A wire network of nine cells at flux 1/2 per square

· · 1 · ·
· 2 3 · ·
2 2 3 4 5
6 7 8 4 ·
· · 9 · ·

Equal digits mark the unit squares of one cell, and thin wires follow the cells' outlines. With f = 1/2 flux quanta per square, bound the lowest eigenvalue λ of (−i d/ds − a)², where a is the vector potential along a wire and junctions are Kirchhoff. In a superconductor, λ sets the Little–Parks shift of Tc.

Bounds are rounded outwards (lower ones down, upper ones up). Percentages come from the printed bounds.

From the picture's lower left corner, the junctions are at A(2, 4), B(3, 4), C(3, 3), D(4, 3), E(0, 2), F(1, 2), G(2, 2), H(3, 2), I(4, 2), J(1, 1), K(2, 1), L(3, 1). A ring of length P whose flux is δ from an integer costs at least (2πδ/P)². Share out each wire's kinetic energy among rings:

cells enclosed | wires | P | flux | level | share | share×level ≥
1 | AB AB′ | 4 | 1/2 | π²/16 | 1/4 | 0.154
2 | AE AG EF FG | 8 | 3/2 | π²/64 | 1/4 | 0.038
5 | DI DI′ | 4 | 1/2 | π²/16 | 1/4 | 0.154
6 | EF EJ FJ | 4 | 1/2 | π²/16 | 1/4 | 0.154
7 | FG FJ GK JK | 4 | 1/2 | π²/16 | 1/4 | 0.154
9 | KL KL′ | 4 | 1/2 | π²/16 | 1/4 | 0.154
1, 3 | AB′ AG BC CH GH | 8 | 3/2 | π²/64 | 1/4 | 0.038
2, 3 | AB AE BC CH EF FG GH | 10 | 5/2 | π²/100 | 1/4 | 0.024
4, 5 | CD CH DI′ HL IL | 8 | 3/2 | π²/64 | 1/2 | 0.077
2, 6, 7 | AE AG EJ GK JK | 10 | 5/2 | π²/100 | 1/4 | 0.024
3, 4, 8 | AB AG BC CD DI GK IL KL | 10 | 5/2 | π²/100 | 1/4 | 0.024
7, 8, 9 | FG FJ GH HL JK KL′ | 8 | 3/2 | π²/64 | 1/4 | 0.038
2, 3, 4, 7, 8 | AB AE BC CD DI EF FJ IL JK KL | 14 | 9/2 | π²/196 | 1/4 | 0.012

No wire's shares may exceed 1 in all, and each wire collects share×level from every ring through it. The phase θ is for later.

wire | cells beside it | ℓ | θ = 2πf∫x dy | share used | cost per probability
AB | 1, 3 | 1 | 0 | 1 | 0.154 + 0.024 + 0.024 + 0.012 = 0.214
AB′ | 1 | 3 | −π | 1/2 | 0.154 + 0.038 = 0.192
AE | 2 | 4 | −π | 1 | 0.038 + 0.024 + 0.024 + 0.012 = 0.098
AG | 2, 3 | 2 | −4π | 1 | 0.038 + 0.038 + 0.024 + 0.024 = 0.124
BC | 3 | 1 | −3π | 1 | 0.038 + 0.024 + 0.024 + 0.012 = 0.098
CD | 4 | 1 | 0 | 1 | 0.077 + 0.024 + 0.012 = 0.113
CH | 3, 4 | 1 | −3π | 1 | 0.038 + 0.024 + 0.077 = 0.139
DI | 4, 5 | 1 | −4π | 3/4 | 0.154 + 0.024 + 0.012 = 0.190
DI′ | 5 | 3 | −5π | 3/4 | 0.154 + 0.077 = 0.231
EF | 2, 6 | 1 | 0 | 1 | 0.038 + 0.154 + 0.024 + 0.012 = 0.228
EJ | 6 | 2 | 0 | 1/2 | 0.154 + 0.024 = 0.178
FG | 2, 7 | 1 | 0 | 1 | 0.038 + 0.154 + 0.024 + 0.038 = 0.254
FJ | 6, 7 | 1 | −π | 1 | 0.154 + 0.154 + 0.038 + 0.012 = 0.358
GH | 3, 8 | 1 | 0 | 3/4 | 0.038 + 0.024 + 0.038 = 0.100
GK | 7, 8 | 1 | −2π | 3/4 | 0.154 + 0.024 + 0.024 = 0.202
HL | 4, 8 | 1 | −3π | 3/4 | 0.077 + 0.038 = 0.115
IL | 4 | 2 | −4π | 1 | 0.077 + 0.024 + 0.012 = 0.113
JK | 7 | 1 | 0 | 1 | 0.154 + 0.024 + 0.038 + 0.012 = 0.228
KL | 8, 9 | 1 | 0 | 3/4 | 0.154 + 0.024 + 0.012 = 0.190
KL′ | 9 | 3 | π | 1/2 | 0.154 + 0.038 = 0.192

The cheapest wire bounds the whole, so λ ≥ 0.098, set by AE and BC. From above, London's trial state has constant modulus. If its phase winds (0, 2, 1, 1, 1, 0, 1, 0, 1) times around the cells, its loop currents 2πj obey Kirchhoff's equations, with lengths as resistances and winding − flux as the source:

4j₁ − j₃ = −1/2
8j₂ − 2j₃ − j₆ − j₇ = 2 − 3/2
−j₁ − 2j₂ + 6j₃ − j₄ − j₈ = 1 − 1
−j₃ + 6j₄ − j₅ − j₈ = 1 − 1
−j₄ + 4j₅ = 1 − 1/2
−j₂ + 4j₆ − j₇ = −1/2
−j₂ − j₆ + 4j₇ − j₈ = 1 − 1/2
−j₃ − j₄ − j₇ + 4j₈ − j₉ = −1/2
−j₈ + 4j₉ = 1 − 1/2

Thus j ≈ (−0.12805, 0.06146, −0.01219, 0.00663, 0.12666, −0.08449, 0.10058, −0.07466, 0.10633), and Σj×(right side) ≈ 0.3411. Times 4π², over the total length 32, this gives λ ≤ 0.4209. The windings (0, 1, 1, 1, 0, 1, 0, 1, 0) give the next-lowest value, 0.4303.

Solving on each wire gives an exact count. The levels below k² number Σ⌊kℓ/π⌋ plus the negative pivots of the Hermitian matrix with diagonal Σ cot kℓ and off-diagonals −Σexp(iθ)/sin kℓ.

Here every kℓ is below π, so only the pivots count.

k | pivots, A to L | count
0.5098 | 1.94, 3.05, 3.99, 2.57, 1.07, 1.44, 4.27, 2.18, 1.83, 2.23, 3.22, 0.018 | 0
0.5099 | 1.94, 3.05, 3.99, 2.57, 1.07, 1.44, 4.26, 2.17, 1.83, 2.21, 3.22, −0.014 | 1

The count gives 0.25989 ≤ λ ≤ 0.26000. The rings reach 38% of that upper bound, and London's exceeds it by 62%.

The three methods at this and other fields:

flux f | rings' bound, best shares | λ | London's bound | windings
1/20 | 0.0174 | 0.0299 to 0.0300 | 0.0306 | (0, 0, 0, 0, 0, 0, 0, 0, 0)
1/10 | 0.0466 | 0.0932 to 0.0933 | 0.114 | (0, 1, 0, 0, 0, 0, 0, 0, 0)
1/5 | 0.0706 | 0.146 to 0.147 | 0.199 | (0, 1, 0, 1, 0, 0, 0, 0, 0)
3/10 | 0.0935 | 0.186 to 0.187 | 0.259 | (0, 1, 1, 1, 0, 0, 0, 0, 0)
2/5 | 0.0535 | 0.214 to 0.215 | 0.333 | (0, 1, 1, 1, 0, 0, 1, 0, 0)
1/2 | 0.106 | 0.25989 to 0.26000 | 0.421 | (0, 2, 1, 1, 1, 0, 1, 0, 1)